Casimir bounds for Cr₁₆ as an octagonal antiprism

All 16 sites are Cr³⁺ (s = 3/2). H = Σ J Sᵢ·Sⱼ over 32 bonds (model values, cm⁻¹):
J = 20 on 1–9, 1–10, 2–10, 2–11, 3–11, 3–12, 4–12, 4–13, 5–13, 5–14, 6–14, 6–15, 7–15, 7–16, 8–9, 8–16
J = 4 on 1–2, 1–8, 2–3, 3–4, 4–5, 5–6, 6–7, 7–8, 9–10, 9–16, 10–11, 11–12, 12–13, 13–14, 14–15, 15–16
Bound E₀, the lowest of its 4.3×10⁹ energies, by splitting H into solvable pieces.

Bounds, including those in the coupled state's steps, are rounded outwards (lower ones down, upper ones up). Gaps, the slack and its shares come from the printed numbers.

If H is a sum of pieces, E₀ is at least the sum of their lowest eigenvalues. S(A) sums the spins on the sites A, so S(A)² = Σ s(s+1) + 2Σ Sᵢ·Sⱼ. Two such spins of sizes a and b, coupled to c (written a ⊗ b → c), have S(A)·S(B) = [c(c+1) − a(a+1) − b(b+1)]/2. Images are under the 32 symmetries generated by (2 8)(3 7)(4 6)(9 10)(11 16)(12 15)(13 14), (1 2 3 4 5 6 7 8)(9 10 11 12 13 14 15 16) and (1 9 8 16 7 15 6 14 5 13 4 12 3 11 2 10).

Minimizing each bond, E₀ ≥ −16×4×(3/2)×(3/2 + 1) − 16×20×(3/2)×(3/2 + 1) = −1440. That would need S₁·S(2,8,9,10) = −4×3.75 = −15, below its minimum −10.5.

A star is a site with some of its neighbours. A linear program shares the couplings among stars:
  2 S₁·S(2,9,10) ≥ −2×(3/2)×(9/2 + 1) = −16.5 [32 images]
  6 S₁·S(9,10) ≥ −6×(3/2)×(3 + 1) = −36 [16 images]
Pairs in several pieces get their full J: 2×2 = 4 on 1–2; 2×6 + 4×2 = 20 on 1–9 (and pairs equivalent by symmetry). So E₀ ≥ −32×16.5 − 16×36 = −1104. No weights do better: ⟨Sᵢ·Sⱼ⟩ = −2.25 on 1–2; −3 on 1–9 (and images) obeys all such inequalities at this energy. But it makes S(1,2,10)² = 11.25 + 2×(−2.25 − 2×3) = −5.25, below its minimum 0.75.

Adding triangles:
  6 S₁·S(9,10) ≥ −6×(3/2)×(3 + 1) = −36 [16 images]
  2 S(1,2,10)² ≥ 2×(1/2)×(3/2) = 1.5 [16 images]
Pairs in several pieces get their full J: 2×6 + 2×4 = 20 on 1–9 (and pairs equivalent by symmetry). Subtract the squares' s(s+1) terms, 96×3.75 = 360. So E₀ ≥ −16×36 + 16×1.5 − 360 = −912. Bicliques such as S(1,9)·S(8,10) gain nothing.

S(A)², S(B)² and S(A)·S(B) commute, so mixed pieces are solvable too, bonded or not:
  10 S₁·S(9,10) + 2 S(9,10)² is least at 3/2 ⊗ 3 → 3/2: 10×(−6) + 2×12 = −36 [16 images]
Pairs in several pieces get their full J: 2×10 = 20 on 1–9 (and pairs equivalent by symmetry). Subtract the squares' s(s+1) terms, 64×3.75 = 240. So E₀ ≥ −16×36 − 240 = −816.

Any state's mean energy bounds E₀ from above. A collinear state with 9…16 down frustrates 16 bonds and gives −16×45 + 16×9 = −576. In a coupled state Sᵢ acts as gᵢS(A) (projection theorem), with g = 1 at first. Joining A to B adds the energy K times the product S(A)·S(B), where K = Σ J gᵢgⱼ over the bonds between them:
  Align S(1,8) to 3: g = 1/2, inner bonds 4×2.25 = 9.
  Align S(12,13) to 3: g = 1/2, inner bonds 4×2.25 = 9.
  Align S(15,16) to 3: g = 1/2, inner bonds 4×2.25 = 9.
  S₇ with S(15,16), 3/2 ⊗ 3 → 3/2: product (3.75 − 3.75 − 12)/2 = −6, K = 2×20×(1/2) = 20, energy −120; g scales by (3.75 − 6)/3.75 = −3/5 and 8/5.
  S(1,8) with S₉, 3 ⊗ 3/2 → 3/2: product (3.75 − 12 − 3.75)/2 = −6, K = 2×20×(1/2) = 20, energy −120; g scales by (12 − 6)/3.75 = 8/5 and −3/5.
  S(1,8,9) with S₂, 3/2 ⊗ 3/2 → 3: product (12 − 3.75 − 3.75)/2 = 2.25, K = 4×(4/5) = 3.2, energy 7.2; g scales by 1/2 and 1/2.
  S(7,15,16) with S₁₄, 3/2 ⊗ 3/2 → 3: product (12 − 3.75 − 3.75)/2 = 2.25, K = 4×(4/5) = 3.2, energy 7.2; g scales by 1/2 and 1/2.
  S(1,2,8,9) with S₁₀, 3 ⊗ 3/2 → 3/2: product (3.75 − 12 − 3.75)/2 = −6, K = 20×(2/5) + 20×(1/2) + 4×(−3/10) = 16.8, energy −100.8; g scales by (12 − 6)/3.75 = 8/5 and −3/5.
  S₆ with S(7,14,15,16), 3/2 ⊗ 3 → 3/2: product (3.75 − 3.75 − 12)/2 = −6, K = 4×(−3/10) + 20×(1/2) + 20×(2/5) = 16.8, energy −100.8; g scales by (3.75 − 6)/3.75 = −3/5 and 8/5.
  S(1,2,8,9,10) with S₃, 3/2 ⊗ 3/2 → 3: product (12 − 3.75 − 3.75)/2 = 2.25, K = 4×(4/5) = 3.2, energy 7.2; g scales by 1/2 and 1/2.
  S₄ with S(12,13), 3/2 ⊗ 3 → 3/2: product (3.75 − 3.75 − 12)/2 = −6, K = 2×20×(1/2) = 20, energy −120; g scales by (3.75 − 6)/3.75 = −3/5 and 8/5.
  S(1,2,3,8,9,10) with S₁₁, 3 ⊗ 3/2 → 3/2: product (3.75 − 12 − 3.75)/2 = −6, K = 20×(2/5) + 20×(1/2) + 4×(−3/10) = 16.8, energy −100.8; g scales by (12 − 6)/3.75 = 8/5 and −3/5.
  S(1,2,3,8,9,10,11) with S₅, 3/2 ⊗ 3/2 → 3: product (12 − 3.75 − 3.75)/2 = 2.25, K = 0, energy 0; g scales by 1/2 and 1/2.
  S(4,12,13) with S(6,7,14,15,16), 3/2 ⊗ 3/2 → 3: product (12 − 3.75 − 3.75)/2 = 2.25, K = 4×(4/5)×(4/5) = 2.56, energy 5.76; g scales by 1/2 and 1/2.
  S(1,2,3,5,8,9,10,11) with S(4,6,7,12…16), 3 ⊗ 3 → 0: product (0 − 12 − 12)/2 = −12, K > 10.1868, energy < −122.24.
So E₀ ≤ 3×9 − 3×120 + 3×7.2 − 3×100.8 + 5.76 − 122.24 = −730.28, with S = 0.

method | certified E₀ | relative gap to −793.36
32 bonds | ≥ −1440.00 | 82%
+ 176 stars | ≥ −1104.00 | 39%
+ 16 triangles | ≥ −912.00 | 15%
+ 16 bicliques | ≥ −912.00 | 15%
16 pieces as above | ≥ −816.00 | 2.9%
SDP, ⟨O†O⟩ ≥ 0 for O linear in the spins (8 moments, <0.1 s) | ≥ −960.01 | 21%
SDP, O quadratic (284 moments, 0.6 s) | ≥ −801.71 | 1.1%
collinear | ≤ −576.00 | 27%
coupled | ≤ −730.28 | 8.0%
matrix-product state (80 multiplets kept, S = 0, 3 s) | ≤ −793.36 | 0

Uncertified ⟨Sᵢ·Sⱼ⟩, averaged over images, in the matrix-product state (coupled state in brackets): 1.65 (1.68) on 1–2, −2.81 (−2.62) on 1–9. The last split's slack, −793.36 + 816 = 22.64, divides among its pieces by how far their means in that state (from unrounded correlations) exceed their minima:
piece | mean | minimum | share with images
10 S₁·S(9,10) + 2 S(9,10)² | −34.585 | −36 | 100%